Random pinning in a harmonic maple-leaf lattice: the zero-point energy

Atoms of mass 1 on the infinite maple-leaf lattice (the 3.3.3.3.6 tiling, whose bonds form disjoint hexagons, disjoint triangles and dimers) have one displacement x each. A site has 2 hexagon bonds, 2 triangle bonds and 1 dimer bond. A bond costs ½K(x_i − x_j)², with K = 1 (hexagon), 1 (triangle) and 1 (dimer), and each site has a tether ½x². Independently, with probability 1/2, each tether is removed.
Bound the quantum ground-state energy per atom, e, with ħ = 1.

Bounds and ranges, including those in percent, are rounded outwards (lower ends down, upper ends up). Gaps and other percentages come from the printed bounds.

Let ξ = 1 or 0 be the factor on a tether's stiffness, so that ξ_k = ⟨ξᵏ⟩ = 1/2 for every k ≥ 1. With D the force-constant matrix in mass-weighted coordinates, e = ½ tr √D per atom. This is 1.196572 to 1.196573 if every ξ = 1, and 1.074090 to 1.074116 if every ξ = 0. It is jointly concave in the ξ's and, as a trace norm, jointly convex in their square roots. By Jensen's inequality, the uniform crystal with ξ = 1/2 gives e ≤ 1.1386, and that with ξ = 1/4 = ⟨√ξ⟩² gives e ≥ 1.1074. Raising one ξ lowers D^(−1/2), and with it the slope of e in any other, so e is also concave in the probability. Two pure domains thus give e ≥ 1/2 × 1.196572 + 1/2 × 1.074090 ≥ 1.1353.

At most μ₀ = 1 mode per atom can have ω > 0. The moments μ_k = tr Dᵏ per atom are sums over closed walks on the atoms. Staying has the weight (5 + ξ)/m, and stepping along a bond −K/m. Using one tether j times brings a factor ξ_j:
μ₁ = 5 + ξ₁ = 11/2
μ₂ = 30 + 10ξ₁ + ξ₂ = 71/2
μ₃ = 192 + 90ξ₁ + 15ξ₂ + ξ₃ = 245
μ₄ = 1272 + 768ξ₁ + 170ξ₂ + 10ξ₁² + 20ξ₃ + ξ₄ = 1754

Now 2e sums ω over the modes, and μ_k sums ω²ᵏ. By Hölder's inequality, e ≤ ½√(μ₀μ₁) ≤ 1.1727 and e ≥ ½√(μ₁³/μ₂) ≥ 1.0824. Polynomials that are nonnegative for ω ≥ 0 and have no odd power beyond ω, summed over the modes, do better:
(ω − 1.5)²(ω − 2.5)²(ω² + 8ω + 19.75) = ω⁶ − 20.75ω⁴ + 238.1875ω² − 480ω + 277.734375 ≥ 0, so 960e ≤ 277.734375μ₀ + 238.1875μ₁ − 20.75μ₂ + μ₃, or e ≤ 1.1419.
ω(ω − 2)²(ω − 2.5)²(404ω³ + 3636ω² + 11821ω + 14580) = 404ω⁸ − 8682ω⁶ + 72845.25ω⁴ − 360575ω² + 364500ω ≥ 0, so 729000e ≥ 360575μ₁ − 72845.25μ₂ + 8682μ₃ − 404μ₄, or e ≥ 1.1188.

Such polynomials with n double roots need the moments up to μ_2n, and the best roots are Gauss nodes. The moments are exact, from an expansion in the fluctuations of ξ with the listed number of terms.
n | μ_2n/μ_(2n−1) | terms | e ≥ | e ≤ | gap/upper bound | seconds from n − 1 to n
2 | 7.16 | 26 | 1.1237 | 1.1405 | 1.5% | 0.003
3 | 7.46 | 89 | 1.1329 | 1.1374 | 0.40% | 0.003
4 | 7.65 | 282 | 1.13534 | 1.13682 | 0.13% | 0.005
5 | 7.78 | 863 | 1.13612 | 1.13668 | 0.049% | 0.008
6 | 7.87 | 2592 | 1.136425 | 1.136638 | 0.019% | 0.02
8 | 8.01 | 22339 | 1.136588 | 1.136623 | 0.0031% | 0.2
10 | 8.09 | 186031 | 1.136615 | 1.136621 | 0.00053% | 1
In all, 1.136615 ≤ e ≤ 1.136621.

The random mixture lies 0.111% to 0.114% above two pure domains. At other probabilities, with n = 11:
probability | μ₁ | μ₂ | e ≥ | e ≤ | excess over domains
0.1 | 5.9 | 39.9 | 1.184709 | 1.184710 | 0.032% to 0.033%
0.25 | 5.75 | 38.25 | 1.166804 | 1.166805 | 0.072% to 0.074%
0.75 | 5.25 | 32.75 | 1.105848 | 1.105870 | 0.101% to 0.105%
0.9 | 5.1 | 31.1 | 1.086925 | 1.087016 | 0.05% to 0.07%